A Delsarte–Yudin test of a regular simplex with 24 vertices with all antipodes as a ground state of 1/r⁴ on S²²

N = 48 classical particles lie on the unit sphere in ℝ²³, and r is the chord between two. The energy E sums 1/r⁴ over all 1128 pairs, and E₀ is its minimum. The candidate is the vectors in ℝ²⁴ with 1 entry 23 and 23 entries −1, normalized, in the hyperplane of zero sum, together with their negatives.

Bounds are rounded outwards (lower ones down, upper ones up). Unlike other decimals, differences from a bound (also as percentages) use its printed value.

Each has squared length 552. Moving j of the positive entries, in C(1, j) C(23, j) ways, lowers the dot product by 576j, so the inner product of the unit vectors is 1 − (24/23)j. The negatives repeat each count with the opposite sign.

With t = x·y = 1 − r²/2, a pair has f(t) = 1/(2 − 2t)². The zonal polynomials of S²² are P₁ = t, P₂ = (23t² − 1)/22, P₃ = (25t³ − 3t)/22, P₄ = (225t⁴ − 50t² + 1)/176, … Decimals are calculated from unrounded values, and then rounded.
t | partners n | f | P₂ | P₃ | P₄
−1 | 1 | 1/16 | 1 | −1 | 1
−1/23 | 23 | 529/2304 | −1/23 | 71/12167 | 1441/279841
1/23 | 23 | 529/1936 | −1/23 | −71/12167 | 1441/279841
So E/N = ½ Σ n f = 3241679/557568. The candidate's structure factors S_k = 1 + Σ n P_k are S₁ = 0, S₂ = 0, S₃ = 0, S₄ = 27216/12167, so it's a 3-design. Any configuration's S_k are sums of squares, and for h = Σ c_k P_k,
2E/N = 48c₀ − h(1) + Σ n (f − h) + Σ_(k≥1) c_k S_k.
A bound needs h ≤ f and c₁, c₂, … ≥ 0.

Interpolating f at its own −1, −1/23, −1/23, 1/23, 1/23 gives Newton coefficients 1/16, 805/4608, 15341/55296, 0.415519, 0.565583, and h = 0.28567 + 0.620678 P₁ + 0.840105 P₂ + 0.885009 P₃ + 0.442412 P₄. It proves E₀/N ≥ 5.3191, and misses the candidate by (c₄S₄)/2 ≈ 0.495.

In an ideal 3-design, the 47 partners would have Σt = −1, Σt² = 25/23, Σt³ = −1. Gauss quadrature puts them at the roots of 276t² + 253t − 1, that is at −0.9206, 0.0039, with weights 1.28, 45.72. Let h touch f nearby. The divided differences of f at −6/7, −6/7, 0, 0 are
order 0: 49/676, 49/676, 1/4, 1/4
order 1: 343/4394, 35/169, 1/2
order 2: 1323/8788, 231/676
order 3: 490/2197
Newton's products expand as
t + 6/7 = 6/7 + P₁
(t + 6/7)² = 877/1127 + (12/7) P₁ + (22/23) P₂
(t + 6/7)²t = 12/161 + (1047/1225) P₁ + (264/161) P₂ + (22/25) P₃
So h = 27607/101062 + (11573/21970) P₁ + (51513/101062) P₂ + (2156/10985) P₃. The slack f − h = (49/8788)(t + 6/7)²t²(53 − 40t)/(1 − t)² is nonnegative on [−1, 1). Hence E₀/N ≥ (48c₀ − h(1))/2 = (48 × 27607/101062 − 509/338)/2, and
5.8030 ≤ E₀/N ≤ 5.8140.

These bounds differ by 0.0110, which is 1.1% of the 1.04 saved over random positions. Of the slack, 12.2% comes from t = −1, 37.1% from t = −1/23 and 50.7% from t = 1/23. The best of 100 numerical descents has the candidate's energy, to 0.01% of the gap, so its optimality is left open here.

Lower degrees give 5.63 (degree 1, contacts at −0.021) and 5.794 (degree 2, contacts at −1, 0.002).